Density-matrix conditions for an 11-site piece of the triangular lattice in the attractive Hubbard model

The sites, with one orbital each, lie on a triangular grid:

               1
     2   3   4
   5       6   7   8
 9  10          11

The 14 nearest-neighbour bonds are 2–3–4, 6–7–8, 9–10, 1–4, 2–5, 3–6, 4–6, 4–7, 5–9, 5–10, 7–11 and 8–11. The Hamiltonian is H = −t Σ hᵢⱼ + Σ εᵢnᵢ + U Σ nᵢ↑nᵢ↓, where hᵢⱼ = Σσ (c†ᵢσ cⱼσ + h.c.) hops along a bond. Here t = 1 and U = −4, so energies are in units of t. The site energy εᵢ is −2 on site 3, and 0 elsewhere.

We bound E₀, the lowest energy of this finite lattice model with six electrons and any spin, by minimizing ⟨H⟩ under conditions that every two-electron density matrix obeys. The dual solutions are verified in interval arithmetic.

Bounds are rounded outwards (lower ones down, upper ones up). Gaps, gains and their percentages come from the printed numbers.

The one-electron levels are −3.528, −2.260, −2, −0.923, −0.188, 0.193, 1 (twice), 1.326, 1.531 and 1.849, so six free electrons close a shell below a gap of 1.077. The best determinant found gives E₀ ≤ −21.0128 and a Lanczos vector of spin 0 over 27,225 determinants gives E₀ ≤ −21.9098, a correlation energy of 0.8970.

Averaged over spin rotations and the four permutations of the sites that preserve H, the one- and two-electron density matrices have 2023 distinct entries, which fix ⟨H⟩ and are tied by ⟨Σnᵢ⟩ = 6 and ⟨c†c(Σnᵢ − 6)⟩ = 0. Condition D asks for ⟨A†A⟩ ≥ 0 for every combination A of products cc, which gives blocks of 66 singlet and 55 triplet pairs. Alone, it lets all 15 electron pairs take the ground state of two electrons with the one-body terms divided by 5. That energy is at least −4.8578 for a singlet and −1.1577 for a triplet, so E₀ ≥ 15×(−4.8578) = −72.8670. This puts 5.99 electrons in one orbital.

Q does the same for c†c†, and G for c†c less a constant, with 121 charge and 121 spin operators. T1 and T2 ask for ⟨A†A + AA†⟩ ≥ 0 with A made of ccc or of c†cc, in which three-electron terms cancel. Here their terms lie on at most two sites or on one of the 18 connected triples. Symmetry splits the blocks further.

conditions | largest block | seconds | E₀ ≥ | gap/correlation energy
DQ | 47 | 3.6 | −64.130 | 4707%
DG | 83 | 6.2 | −21.9631 | 5.9%
DQG | 83 | 7.7 | −21.9513 | 4.6%
DQG + T1 | 102 | 9.1 | −21.9495 | 4.4%
DQG + T2 terms within a bond | 83 | 8.1 | −21.9507 | 4.6%
DQG + T2 terms on any two sites | 231 | 11 | −21.9291 | 2.2%
DQG + T1 + T2 | 315 | 19 | −21.9190 | 1.0%

The optima found violate the missing conditions by these lowest eigenvalues, for A with a unit vector of coefficients over distinct products of spin orbitals.

optimum | Q (singlet, triplet) | G (charge, spin) | T1 (spin ½, 3/2) | T2 (spin ½, 3/2)
D | −2.0, −2.0 | −0.060, −12 | −2.0, −2.0 | −12, −12
DQ | imposed | −1.7, −2.8 | −0.26, −0.22 | −2.8, −2.8
DG | −0.032, −0.0030 | imposed | −0.013, −0.0022 | −0.019, −0.0052
DQG | imposed | imposed | −0.0043, −0.0012 | −0.010, −0.0044
DQG + T1 | imposed | imposed | imposed | −0.0081, −0.0042

A most violated T2 operator at the DQG optimum has 9%, 64% and 27% of its weight on one, two and three sites. Of the 0.0323 that T1 and T2 gain together, T1 alone brings 6% and T2 within bonds 2%. Taking one block out of DQG lowers its unrounded bound by 41.828 for G's spin block, 0.016 for D's singlets, 0.009 for Q's singlets, 0.008 for G's charge block and 0.003 for D's triplets, and by under 0.001 for Q's triplets. Some of the uncertified optimal moments compare with the symmetry-averaged trial state's as follows.

moment | DQ | DQG | all five | trial state
⟨n₁⟩ | 0.530 | 0.014 | 0.014 | 0.013
⟨n₂⟩ | 0.530 | 0.156 | 0.138 | 0.132
⟨n₃⟩ | 1.350 | 1.757 | 1.779 | 1.786
⟨n₄⟩ | 0.467 | 0.269 | 0.258 | 0.255
⟨n₅⟩ | 0.417 | 0.843 | 0.847 | 0.847
⟨n₁↑n₁↓⟩ | 1.319 | 0.001 | 0.001 | 0.001
⟨n₂↑n₂↓⟩ | 1.309 | 0.028 | 0.020 | 0.017
⟨n₃↑n₃↓⟩ | 3.340 | 0.802 | 0.811 | 0.815
⟨n₄↑n₄↓⟩ | 1.133 | 0.054 | 0.048 | 0.046
⟨n₅↑n₅↓⟩ | 1.023 | 0.294 | 0.295 | 0.295
⟨h₁₄⟩ | 0.145 | 0.114 | 0.111 | 0.109
⟨h₂₃⟩ | 0.235 | 0.652 | 0.635 | 0.626
⟨h₂₅⟩ | 0.134 | 0.482 | 0.467 | 0.459
⟨h₃₄⟩ | 0.263 | 0.658 | 0.648 | 0.643
⟨h₃₆⟩ | 0.265 | 0.651 | 0.639 | 0.635
⟨S₁·S₄⟩ | −0.010 | −0.003 | −0.003 | −0.003
⟨S₂·S₃⟩ | −0.015 | −0.032 | −0.033 | −0.033
⟨S₂·S₅⟩ | −0.009 | −0.024 | −0.023 | −0.023
⟨S₃·S₄⟩ | −0.018 | −0.034 | −0.035 | −0.035
natural occupation 2 | 0.591 | 1.828 | 1.821 | 1.821
natural occupation 3 | 0.591 | 1.770 | 1.786 | 1.789
natural occupation 4 | 0.590 | 0.122 | 0.122 | 0.122
natural occupation 5 | 0.533 | 0.097 | 0.094 | 0.093

As U varies, the first three rungs give these lower bounds.

U | best determinant | trial spin | E₀ ≤ | DQ | DG | DQG | last gap/correlation energy
−4 | −21.0128 | 0 | −21.9098 | −64.130 | −21.9631 | −21.9513 | 4.6%
1 | −14.5203 | 0 | −14.5975 | −14.782 | −14.6047 | −14.6026 | 6.6%
2 | −13.519 | 0 | −13.822 | −14.337 | −13.853 | −13.844 | 7.3%
4 | −11.653 | 0 | −12.735 | −13.889 | −12.854 | −12.821 | 7.9%
8 | −9.742 | 0 | −11.590 | −13.548 | −11.944 | −11.866 | 15%
16 | −8.931 | 0 | −10.718 | −13.338 | −11.378 | −11.262 | 30%